Casimir bounds for spins 1 on a trivalent cage of 6 quadrilaterals and 3 hexagons

All 14 sites have spin s = 1. H = Σ J Sᵢ·Sⱼ over 21 bonds:
J = 1 on the path 1–2–…–14, 1–8, 1–10, 2–7, 3–12, 4–13, 5–14, 6–9, 11–14
Bound E₀, the lowest of its 4,782,969 energies, by splitting H into solvable pieces.

Bounds are rounded outwards (lower ones down, upper ones up). Gaps, the slack and its shares come from the printed numbers.

If H is a sum of pieces, E₀ is at least the sum of their lowest eigenvalues. S(A) sums the spins on the sites A, so S(A)² = Σ s(s+1) + 2Σ Sᵢ·Sⱼ. Two such spins of sizes a and b, coupled to c (written a ⊗ b → c), have S(A)·S(B) = [c(c+1) − a(a+1) − b(b+1)]/2. Images are under the 12 symmetries generated by (2 10)(3 11)(4 14)(7 9), (1 7)(4 12)(5 11)(6 10) and (1 4)(2 3)(5 10)(6 11)(7 12)(8 13)(9 14).

Minimizing each bond, E₀ ≥ −21×1×(1 + 1) = −42. That would need S₁·S(2,8,10) = −3×2 = −6, below its minimum −4.

A star is a site with some of its neighbours. A linear program shares the couplings among stars:
  0.5 S₁·S(2,8,10) ≥ −0.5×1×(3 + 1) = −2 [6 images]
  0.5 S₂·S(1,3,7) ≥ −0.5×1×(3 + 1) = −2 [6 images]
  0.5 S₈·S(1,7,9) ≥ −0.5×1×(3 + 1) = −2; likewise S₁₃·S(4,12,14)
Pairs in several pieces get their full J: 2×0.5 = 1 on 1–2, 1–8, 2–3 (and pairs equivalent by symmetry). So E₀ ≥ −6×2 − 6×2 − 2×2 = −28. Bicliques such as S(1,7)·S(2,8) gain nothing.

Any state's mean energy bounds E₀ from above. A collinear state with 2, 4, 6, 8, 10, 12, 14 down satisfies every bond and gives −21×1 = −21. In a coupled state Sᵢ acts as gᵢS(A) (projection theorem), with g = 1 at first. Joining A to B adds the energy K times the product S(A)·S(B), where K = Σ J gᵢgⱼ over the bonds between them:
  Align S(1,7) to 2: g = 1/2.
  Align S(4,12) to 2: g = 1/2.
  Align S(5,11,13) to 3: g = 1/3.
  Align S(6,8,10) to 3: g = 1/3.
  S(6,8,10) with S₉, 3 ⊗ 1 → 2: product (6 − 12 − 2)/2 = −4, K = 3×1×(1/3) = 1, energy −4; g scales by (12 − 4)/6 = 4/3 and −1/3.
  S(5,11,13) with S₁₄, 3 ⊗ 1 → 2: product (6 − 12 − 2)/2 = −4, K = 3×1×(1/3) = 1, energy −4; g scales by (12 − 4)/6 = 4/3 and −1/3.
  S₃ with S(5,11,13,14), 1 ⊗ 2 → 3: product (12 − 2 − 6)/2 = 2, K = 0, energy 0; g scales by (2 + 2)/12 = 1/3 and 2/3.
  S(3,5,11,13,14) with S(4,12), 3 ⊗ 2 → 1: product (2 − 12 − 6)/2 = −8, K = 2×1×(1/3)×(1/2) + 4×1×(8/27)×(1/2) = 25/27, energy −200/27; g scales by (12 − 8)/2 = 2 and −1.
  S(1,7) with S(3,4,5,11,12,13,14), 2 ⊗ 1 → 3: product (12 − 6 − 2)/2 = 2, K = 0, energy 0; g scales by (6 + 2)/12 = 2/3 and 1/3.
  S₂ with S(6,8,9,10), 1 ⊗ 2 → 3: product (12 − 2 − 6)/2 = 2, K = 0, energy 0; g scales by (2 + 2)/12 = 1/3 and 2/3.
  S(1,3,4,5,7,11,12,13,14) with S(2,6,8,9,10), 3 ⊗ 3 → 0: product (0 − 12 − 12)/2 = −12, K = 2×1×(1/3)×(1/3) + 4×1×(8/27)×(1/3) + 1×(2/9)×(1/3) + 2×1×(16/81)×(8/27) = 1768/2187, energy −7072/729.
So E₀ ≤ −2×4 − 200/27 − 7072/729 < −25.108, with S = 0.

method | certified E₀ | relative gap to −26.537
21 bonds | ≥ −42.000 | 58%
+ 56 stars | ≥ −28.000 | 5.5%
+ 6 bicliques | ≥ −28.000 | 5.5%
+ mixtures of S(A)², S(B)², S(A)·S(B) on pairs, ≤ 6 connected sites, stars or bicliques (0.2 s) | ≥ −28.000 | 5.5%
SDP, ⟨O†O⟩ ≥ 0 for O linear in the spins (15 moments, <0.1 s) | ≥ −42.001 | 58%
SDP, O quadratic (444 moments, 2 s) | ≥ −26.766 | 0.86%
collinear | ≤ −21.000 | 21%
coupled | ≤ −25.108 | 5.4%
matrix-product state (80 multiplets kept, S = 0, 3 s) | ≤ −26.537 | 0

Uncertified ⟨Sᵢ·Sⱼ⟩, averaged over images, in the matrix-product state (coupled state in brackets): −1.266 (−1.284) on 1–2, −1.285 (−1.235) on 1–8, −1.212 (−0.765) on 2–3. The last split's slack, −26.537 + 28 = 1.463, divides among its pieces by how far their means in that state (from unrounded correlations) exceed their minima:
piece | mean | minimum | share with images
0.5 S₂·S(1,3,7) | −1.872 | −2 | 52%
0.5 S₁·S(2,8,10) | −1.9085 | −2 | 38%
0.5 S₈·S(1,7,9) | −1.928 | −2 | 10%